Bounds on the magnetization of the Hubbard model on the two-leg ladder with flux π at n = 1

Spin-½ electrons move on an infinite one-dimensional lattice with sites A and B in each cell. Each cell's bonds, with the far end's cell offset in brackets, are of two types:
  α: A–A(1), with t = 1; B–B(1), with t = −1
  β (rungs): A–B, with t = 1
Each site has three bonds.

  H = −Σ_bonds t T_ij + Σ_sites (U/2) q_i²,

with T_ij = Σ_σ (c†_iσ c_jσ + h.c.) and q_i = n_i − 1. Here U = 1. There is n = 1 electron per site. Let m be twice the total Sᶻ per site, and e(m) the lowest energy per site at that m. How large can m be in a ground state, with and without a field term −b m?

Bounds are rounded outwards (lower ones down, upper ones up), and the lines' intercepts down; a tiny safety margin can shift even round values. Percentages come from the printed numbers, and the percentage of saturation is rounded up.

Lower bounds come from Anderson's argument. In a symmetry-averaged state equivalent terms have equal means, so one cell of H − 2bSᶻ has the same mean as any cluster operator h with the same total coefficient for each type of term. That mean is at least the lowest level of h over all particle numbers. All sites are equivalent. Symmetries may change signs of c, so within a type a hopping on a bond of opposite t counts with a minus sign. The coefficients are optimized on the sites A0 B0 A1 B1, and then on A0 B0 A1 B1 A2 B2 A3, there with T_ij and S_i·S_j allowed on further pairs (S_i the spin at i), in 3 s a point. Sites are named by position, so B1 is site B of cell 1. Upper bounds are from matrix-product states of bond dimension up to 56. The gap between the two is given relative to the energy 1.439 that the lowest trial state gains over uncorrelated sites, filled at random so as to minimize just the on-site terms. These have energy 0.

At m = 1/4, with sites numbered from 1 as listed, the coefficients on four sites, at b = 1.996, round to
  h = −T_13 + T_24 − (T_12 + T_34)/2 + 0.5(q_1² + q_3²)/2 + 0.5(q_2² + q_4²)/2 − 3.992(Sᶻ_1 + Sᶻ_3)/2 − 3.992(Sᶻ_2 + Sᶻ_4)/2.
With 0, 1, 2, … electrons the lowest levels are about 1.00, −1.37, −3.73, −3.87, −3.996, −3.87, −3.73, −1.37, 1.00. The proved minimum gives e ≥ [−3.9961 + 1.996 × 0.5]/2 ≥ −1.500.

At m = 3/4, the coefficients on four sites, at b = 2, round to
  h = −T_13 + T_24 − (T_12 + T_34)/2 + 0.5(q_1² + q_3²)/2 + 0.5(q_2² + q_4²)/2 − 4(Sᶻ_1 + Sᶻ_3)/2 − 4(Sᶻ_2 + Sᶻ_4)/2.
The levels are about 1.00, −1.37, −3.74, −3.87, −4.000, −3.87, −3.74, −1.37, 1.00. The proved minimum gives e ≥ [−4.0001 + 2 × 1.5]/2 ≥ −0.501.

The table's other lower bounds, including all those on 7 sites, come from separate certificates that are not shown. Unless stated otherwise, what follows uses the better lower bound in each row. Full polarization is m = 1. Each certificate holds at every m, as a line of slope b below e(m).
m | lower bound, 4 sites | lower bound, 7 sites | upper bound | gap | the better bound's line
0 | −1.998 | −1.495 | −1.439 | 3.9% | −1.495 + 0.001m
1/4 | −1.500 | −1.328 | −1.171 | 11% | −1.678 + 1.397m
1/3 | −1.333 | −1.206 | −1.072 | 9.3% | −1.705 + 1.497m
1/2 | −1.001 | −0.945 | −0.846 | 6.9% | −1.833 + 1.775m
2/3 | −0.667 | −0.631 | −0.585 | 3.2% | −1.892 + 1.891m
3/4 | −0.501 | −0.473 | −0.444 | 2.0% | −1.892 + 1.891m
The fully polarized state is a single product state, with e(1) = 0 exactly.

Without a field, no line may lie above a trial energy at the ground state's m. Here the state with m = 0 reaches −1.439, so m ≤ (−1.439 + 1.678)/1.397 ≤ 0.18. That is 18% of saturation at most. The lattice is bipartite with equal sublattices and half filled, so by Lieb's theorem finite periodic samples of even length have singlet ground states. By convexity and spin reversal e(0) is the minimum, so full polarization costs at least 0.000 + 1.439 = 1.439 and at most 0.000 + 1.495 = 1.495 per site. To beat the state with m = 3/4, saturation needs b ≥ (0.000 + 0.444)/0.25 ≥ 1.776.

In a field, m minimizes e − bm. A line a + sm and a trial value Φ of e − bm then require a + (s − b)m ≤ Φ.
  At b = 0.4 the state with m = 0 reaches −1.439, so m ≤ (−1.439 + 1.678)/(1.397 − 0.4) ≤ 0.24.
  At b = 0.8 the state with m = 0 reaches −1.439, so m ≤ (−1.439 + 1.705)/(1.497 − 0.8) ≤ 0.39.
  At b = 1.1 the state with m = 1/4 reaches −1.446, so m ≤ (−1.446 + 1.892)/(1.891 − 1.1) ≤ 0.57.
  At b = 1.5 the state with m = 1/2 reaches −1.596, so m ≥ (−1.596 + 1.495)/(0.001 − 1.5) ≥ 0.06 and m ≤ (−1.596 + 1.892)/(1.891 − 1.5) ≤ 0.76.

Convexity also brackets the field that holds a given m between chords:
  m = 1/4: b ≥ (−1.328 + 1.439)/0.25 ≥ 0.44 and b ≤ (−0.444 + 1.328)/0.5 ≤ 1.77
  m = 1/3: b ≥ (−1.206 + 1.439)/(1/3) ≥ 0.69 and b ≤ (0.000 + 1.206)/(2/3) ≤ 1.81
  m = 1/2: b ≥ (−0.945 + 1.439)/0.5 ≥ 0.98 and b ≤ (0.000 + 0.945)/0.5 ≤ 1.89
  m = 2/3: b ≥ (−0.631 + 1.072)/(1/3) ≥ 1.32 and b ≤ (0.000 + 0.631)/(1/3) ≤ 1.90
  m = 3/4: b ≥ (−0.473 + 0.846)/0.25 ≥ 1.49 and b ≤ (0.000 + 0.473)/0.25 ≤ 1.90